Bounds on the spread of a π₃ hole in anthranilic acid

Anthranilic acid, C₇H₇NO₂, has the SMILES Nc1ccccc1C(=O)O, whose order numbers its heavy atoms. It is held planar, with these (y, z) in Å: N1 (−2.17, −0.46), C2 (−0.97, 0.18), C3 (−0.93, 1.60), C4 (0.28, 2.28), C5 (1.50, 1.59), C6 (1.48, 0.20), C7 (0.27, −0.52), C8 (0.28, −1.99), O9 (−0.70, −2.72), O10 (1.53, −2.53), H on N1 (−2.18, −1.47), H on N1 (−3.03, 0.06), H on O10 (1.39, −3.49). The other hydrogens lie on the outer bisectors, with C–H = 1.09 Å. Ĥ is the Coulomb Hamiltonian of 8 of its 12 valence π electrons (64 electrons in all are frozen) in 8 orbitals: π₃² π₄² π₅² π₆² of Hartree–Fock (RHF) in 6-31G, and the 4 virtual π combinations closest to the STO-3G space. Its rounded integrals define a finite-basis problem, not the continuum one. Energies are in eV, with totals counted from E(RHF) = −473.165 Eh. The Fock levels are π₃ −13.18 (49% on O9), π₄ −12.25 (40% on N1), π₅ −9.65 (30% on C7), π₆ −8.00 (28% on C5), π₇ 4.20 (25% on C8), π₈ 6.52 (30% on C2), π₉ 8.02 (32% on C8) and π₁₀ 12.54. Percentages are uncertified weights of orbitals on atoms and, below, of vectors in excitations i → a of the RHF determinant (only the largest are listed).

ψ is the lowest of 1764 ¹A′ states (in Cs). An electron is suddenly removed from π₃. Bound the probability F(t) that the ion is left less than t above ψ, from k Lanczos steps on the normalized hole state. Their diagonal and off-diagonal elements a_k and b_k are fixed by its first 2k energy moments (ψ comes from an untimed, verified diagonalization). Bounds are rounded outwards. Widths are taken from the printed bounds; other table entries, intermediate steps and diagnostics use unrounded values.

The π₃ spin orbital has occupation 0.9876, and its hole spreads over 2352 ²A″ states with mean a₁ = 13.593, against Koopmans' 13.18. The variance, b₁² = 2.770², is 33% π₃ π₅ → π₇, 14% π₃ π₆ → π₇ and 12% π₃² → π₇. By Cantelli, F(10) ≤ 2.770²/(2.770² + 3.593²) ≈ 0.373 and F(22) ≥ 8.407²/(2.770² + 8.407²) > 0.901.

With a₂ = 20.578 and b₂ = 4.984, the orthonormal polynomials at t = 16 are p₁ = 2.407/2.770 = 0.8690 and p₂ = (−4.578×0.8690 − 2.770)/4.984 = −1.3540. So a line at 16 can hold at most 1/(1 + 0.8690² + 1.3540²) ≈ 0.279. It does so when the Lanczos matrix is extended to 3×3 with the diagonal element 16 − 4.984×0.8690/(−1.3540) ≈ 19.2, which gives the rounded weights 0.6888 at 12.1, 0.2787 at 16 and 0.0325 at 25.3. By the Chebyshev–Markov–Stieltjes inequalities, its weight below t, without and with that line, encloses the true one: F(16) is in [0.688, 0.968]. No gap is needed.

The chain goes on with (a, b) = (27.1, 10.0), (44.8, 14.5), …, and 32 steps take 68 ms. The table bounds F(t), and its last row the most that any cell of a fine partition of the energy axis can hold:
t | k = 1 | k = 2 | k = 4 | k = 8 | k = 16 | k = 32
10 | [0, 0.373] | [0, 0.134] | [0, 0.019] | [0, 0.002] | [0, 0.001] | [0, 0.001]
12 | [0, 0.752] | [0, 0.659] | [0, 0.515] | [0, 0.269] | [0, 0.100] | [0.001, 0.017]
13 | [0, 0.957] | [0.018, 0.929] | [0.329, 0.854] | [0.630, 0.809] | [0.730, 0.789] | [0.771, 0.777]
14 | [0.020, 1] | [0.317, 0.949] | [0.644, 0.871] | [0.739, 0.824] | [0.764, 0.804] | [0.774, 0.782]
15 | [0.204, 1] | [0.561, 0.959] | [0.726, 0.893] | [0.762, 0.850] | [0.773, 0.832] | [0.777, 0.823]
16 | [0.429, 1] | [0.688, 0.968] | [0.761, 0.924] | [0.774, 0.894] | [0.787, 0.863] | [0.808, 0.843]
18 | [0.716, 1] | [0.801, 0.986] | [0.805, 0.983] | [0.823, 0.977] | [0.836, 0.972] | [0.848, 0.966]
22 | [0.901, 1] | [0.902, 1] | [0.943, 0.997] | [0.957, 0.991] | [0.968, 0.985] | [0.972, 0.981]
any one line | ≤ 1 | ≤ 0.92 | ≤ 0.83 | ≤ 0.80 | ≤ 0.78 | ≤ 0.78

Diagonalization (uncertified) finds the main lines 0.77 at 12.30 (74% π₃ hole), 0.036 at 15.36 (41% π₃ π₆ → π₇), 0.048 at 17.81 (28% π₃ π₅ → π₇) and 0.019 at 17.85 (17% π₃ π₆ → π₇). The widest interval left, at t = 18, is 0.15 eV from the line at 17.85. By k = 32, at least 22% of the π₃ hole is provably outside its strongest line.

For each hole, the same bounds on F at a window's two ends bound the weight in it:
hole | occupation | a₁ | b₁ | k | heaviest Ritz line | window | weight in it
π₃ | 0.988 | 13.59 | 2.77 | 32 | 0.771 at 12.30 | 10 to 14 | [0.773, 0.781]
π₄ | 0.989 | 12.42 | 2.69 | 32 | 0.814 at 11.33 | 9 to 13 | [0.816, 0.821]
π₅ | 0.970 | 10.16 | 2.68 | 32 | 0.933 at 9.50 | 8 to 12 | [0.933, 0.935]
π₆ | 0.974 | 8.44 | 2.80 | 32 | 0.945 at 7.81 | 6 to 10 | [0.945, 0.947]